The order of the levels of a hybrid string potential for bottom–charm mesons

In the continuum in three dimensions, H = −0.4∇² + V(r), in GeV and GeV⁻¹, for a reduced mass of 1.25, with V(r) = √(1.25 + 0.04r²) + 0.05/r. A level's label starts with its number of radial nodes plus one. In what order do the lowest levels come, and how short a proof does each step have?

Bounds are rounded outwards (lower ones down, upper ones up), and each staircase's heights away from the curve that it bounds, sometimes with an extra margin. Gaps between levels come from the printed numbers.

At a fixed energy ε, the reduced radial function obeys w″ = Qw, with Q = ℓ(ℓ + 1)/r² + 2.5(V − ε). By Sturm's theorem its zeros count the sector's levels below ε, and raising Q can only remove zeros. So a staircase above Q can prove that one level is below ε, and a staircase below Q that the next is above. The table lists consecutive levels from a validated integration, with the running number of states, not counting spin. It then gives the uncertified kinetic energy, the gap to the next level, between the middles of their intervals and relative to the lower one's kinetic energy, a separating ε, and the fewest steps found for the two staircases, with at most 60 each and round radii.

level | E between | states | ⟨T⟩ | gap | ε | steps
1s | 1.3858 and 1.3859 | 1 | 0.111 | 133% | 1.46 | 7 + 3
1p | 1.5336 and 1.5337 | 4 | 0.185 | 80% | 1.61 | 8 + 3
1d | 1.681626 and 1.681627 | 9 | 0.254 | 0.14% | – | none found
2s | 1.681993 and 1.681994 | 10 | 0.247 | 56% | 1.75 | 10 + 8
2p | 1.82050 and 1.82051 | 13 | 0.312 | 2.1% | – | none found
1f | 1.82694 and 1.82695 | 20 | 0.320 | 41% | 1.89 | 9 + 6
3s | 1.9588355 and 1.9588356 | 21 | 0.367 | 0.0060% | – | none found
2d | 1.9588574 and 1.9588575 | 26 | 0.373 | 2.8% | – | none found
1g | 1.9691 and 1.9692 | 35 | 0.383 | – | – | –

Three of these pairs of staircases are written out below. On a step of height ±k², let a be k times its length. Then y = w′/w becomes k(y + k tanh a)/(k + y tanh a) for +k², and k(y − k tan a)/(k + y tan a) for −k². w starts at zero, and the last step adds a zero if it's entered with y < −k. A wall is an infinitely high step, which starts w at zero or ends the count. Each row gives the radius where a step ends, its height (proved in interval arithmetic), a, the new y and the zeros so far. The proof itself uses unrounded a and y.

For 1p < 1.61, Q = 2/r² + 0.125/r − 4.025 + 0.25√(125 + 4r²), and a staircase above Q must give at least one zero:
r | height | a | y | zeros
0.76 | wall | – | ∞ | 0
1.4 | 2.423 | 0.9962 | 2.048 | 0
2 | −0.033 | 0.1090 | 0.9080 | 0
3.7 | −0.493 | 1.194 | −0.2027 | 0
4.5 | −0.31 | 0.4454 | −0.5671 | 0
5.5 | −0.015 | 0.1225 | −1.354 | 0
8 | 0.902 | 2.374 | 1.048 | 1
∞ | wall | – | – | 1

For 1d > 1.61, Q = 6/r² + 0.125/r − 4.025 + 0.25√(125 + 4r²), and a staircase below Q must give no zeros:
r | height | a | y | zeros
2 | 0.506 | 1.423 | 0.7991 | 0
5.8 | −0.203 | 1.712 | −0.3459 | 0
∞ | 0.202 | – | k ≈ 0.4494 | 0

For 2s < 1.75, Q = 0.125(1/r − 35 + 2√(125 + 4r²)), and a staircase above Q must give at least two zeros:
r | height | a | y | zeros
0.051 | wall | – | ∞ | 0
0.43 | 0.88 | 0.3555 | 2.749 | 0
2.4 | −1.28 | 2.229 | −1.965 | 0
4.3 | −0.81 | 1.710 | 0.2688 | 1
4.9 | −0.63 | 0.4762 | −0.1197 | 1
5.5 | −0.43 | 0.3934 | −0.4240 | 1
6.2 | −0.18 | 0.2970 | −0.7980 | 1
7 | 0.13 | 0.2884 | −1.840 | 1
9.1 | 0.98 | 2.079 | 1.099 | 2
∞ | wall | – | – | 2

For 2p > 1.75, Q = 0.125(16 + r − 35r² + 2r²√(125 + 4r²))/r², and a staircase below Q must give at most one zero:
r | height | a | y | zeros
0.92 | 0.956 | 0.8995 | 1.365 | 0
1.5 | −0.509 | 0.4138 | 0.5717 | 0
4.6 | −0.951 | 3.023 | 0.7394 | 1
5.4 | −0.634 | 0.6370 | 0.08906 | 1
6.2 | −0.398 | 0.5047 | −0.2407 | 1
7.1 | −0.129 | 0.3232 | −0.4655 | 1
9.2 | 0.2 | 0.9391 | −0.5821 | 1
∞ | 1.044 | – | k ≈ 1.022 | 1

For 1f < 1.89, Q = 12/r² + 0.125/r − 4.725 + 0.25√(125 + 4r²), and a staircase above Q must give at least one zero:
r | height | a | y | zeros
1.7 | wall | – | ∞ | 0
2.45 | 2.423 | 1.167 | 1.890 | 0
3 | 0.377 | 0.3377 | 1.044 | 0
3.6 | −0.177 | 0.2524 | 0.5704 | 0
5.2 | −0.439 | 1.060 | −0.2413 | 0
6 | −0.27 | 0.4157 | −0.5921 | 0
7 | 0.017 | 0.1304 | −1.399 | 0
9.5 | 0.933 | 2.415 | 1.054 | 1
∞ | wall | – | – | 1

For 3s > 1.89, Q = 0.025(5/r − 189 + 10√(125 + 4r²)), and a staircase below Q must give at most two zeros:
r | height | a | y | zeros
3.2 | −1.77 | 4.257 | 0.6510 | 1
5.4 | −1.47 | 2.667 | 1.758 | 2
6.3 | −0.82 | 0.8150 | 0.2605 | 2
7.1 | −0.5 | 0.5657 | −0.1527 | 2
8.1 | −0.19 | 0.4359 | −0.4251 | 2
∞ | 0.21 | – | k ≈ 0.4583 | 2